Free energy of the spin-½ transverse-field Ising antiferromagnet on the edge-decorated diamond lattice with two types of bond at T = 4

The infinite edge-decorated diamond lattice has sites A to F in each cell (x,y,z). With a bare letter meaning cell 0, the bonds of type 1 are the translates of A–B, A–F(0,0,−1), B–C, B–D, C–F(0,−1,0) and D–F; those of type 2 are the translates of B–E(−1,0,0) and E–F. Each site has Pauli matrices X, Y, Z, and H is the sum of XᵢXⱼ over bonds of type 1, 2 XᵢXⱼ over bonds of type 2 and −2 Zᵢ over sites. Bound f = −T ln tr e^(−H/T) per site.

Bounds are rounded outwards (lower ones down, upper ones up). Gaps and their scale Δ come from the printed numbers, and Δ is rounded up.

Cover the lattice with copies of a tile of N sites. The product of their Gibbs states gives Nf ≤ −T ln tr e^(−H_tile/T) + ⟨cut bonds⟩ (Gibbs–Bogoliubov). For a lower bound, put bonds related by H's symmetries in one class, and divide each coupling in the tile by the share of its class that the tiles keep. H is then the mean of that tiling's symmetric images, and as f is concave in H, Nf is at least the scaled tile's free energy.

The tile 1 = E(−1,0,0), 2 = F(−1,0,0), 3 = A, 4 = B, 5 = C, 6 = D has the trace e^(3.35) + e^(3.01) + e^(2.41) + 2e^(2.28) + e^(2.10) + … ≈ 175.46, and the cut bonds average zero, so f ≤ −3.4449. Scaling 3–4, 4–5, 4–6 by 2 makes the trace e^(3.68) + e^(3.48) + e^(2.72) + e^(2.55) + 2e^(2.38) + … ≈ 221.7, so f ≥ −3.6009.

Now order the sites by z, then y, then x, then letter. Give each a shield, a few earlier sites, and let h be its bonds to earlier sites plus its field. By strong subadditivity, f is at least the mean over sites of ⟨h⟩ − T[S(site and shield) − S(shield)]. Each term alone is at least −T ln λmax(R), where R is e^(−h/T) traced over the site.
A has the earlier neighbour F(0,0,−1), and R = 2.321. Its shield then grows by E(−1,0,0), F(0,−1,0), F(1,−1,0).
B has the earlier neighbours A, E(−1,0,0), and R has eigenvalues 2.321 (×2), 2.869 (×2). Its shield then grows by F(0,−1,0), F(1,−1,0).
C has the earlier neighbours B, F(0,−1,0), and R has eigenvalues 2.255 (×2), 2.521 (×2).
D has the earlier neighbour B, and R = 2.321. Its shield then grows by F(1,−1,0), F(1,0,−1), F(0,1,−1).
E has no earlier neighbour, and R = 2.255. Its shield then grows by D, F(1,−1,0), F(1,0,−1), F(0,1,−1).
F has the earlier neighbours E, D, and R has eigenvalues 2.321 (×2), 2.869 (×2). Its shield then grows by F(0,1,−1), F(−1,0,0).
So −(2/3) ln(2.321 × 2.869 × 2.521 × 2.321 × 2.255 × 2.869) gives f ≥ −3.69. The Markov entropy decomposition instead minimizes that mean over density matrices that agree wherever their images under H's symmetries overlap, with shields grown to k sites. Its gap to the best tiling's f ≤ −3.4449 is given relative to Δ = 0.727, the most that the best lower bound lets f lie below −T ln 2.
k | unknown averages | f ≥ | gap/Δ | time
1 | 27 | −3.5263 | 11% | 0.3 s
2 | 57 | −3.5184 | 10% | 0.3 s
3 | 226 | −3.4995 | 7.5% | 0.5 s
4 | 1094 | −3.4992 | 7.5% | 4 s

These are some uncertified averages in the density matrices that attain those bounds, with a dash where none of them holds the sites.
average | k = 1 | k = 2 | k = 4
⟨XX⟩ on A, B | −0.267 | −0.252 | −0.214
⟨XX⟩ on B, E(−1,0,0) | −0.428 | −0.409 | −0.407
⟨Z⟩ on A | 0.443 | 0.444 | 0.447
⟨Z⟩ on B | 0.401 | 0.404 | 0.413
⟨Z⟩ on E | 0.404 | 0.407 | 0.407
⟨XX⟩ on A, E(−1,0,0) | 0.194 | 0.113 | 0.093
⟨XX⟩ on F(0,0,−1), E(−1,0,0) | – | −0.045 | −0.023
⟨XX⟩ on B, F(0,−1,0) | 0.850 | 0.848 | 0.050
⟨XX⟩ on D, F(1,−1,0) | – | −0.134 | −0.013

For comparison, the high-temperature series −T ln 2 − (19/6)T⁻¹ + (179/36)T⁻³ is no bound. It is set beside the bounds on f here.
T | k = 3 ≥ | tiles ≤ | series
16 | −11.288 | −11.271 | −11.287
8 | −5.932 | −5.901 | −5.931
4 | −3.500 | −3.444 | −3.487
2 | −2.608 | −2.518 | −2.348
1 | −2.410 | −2.282 | 1.112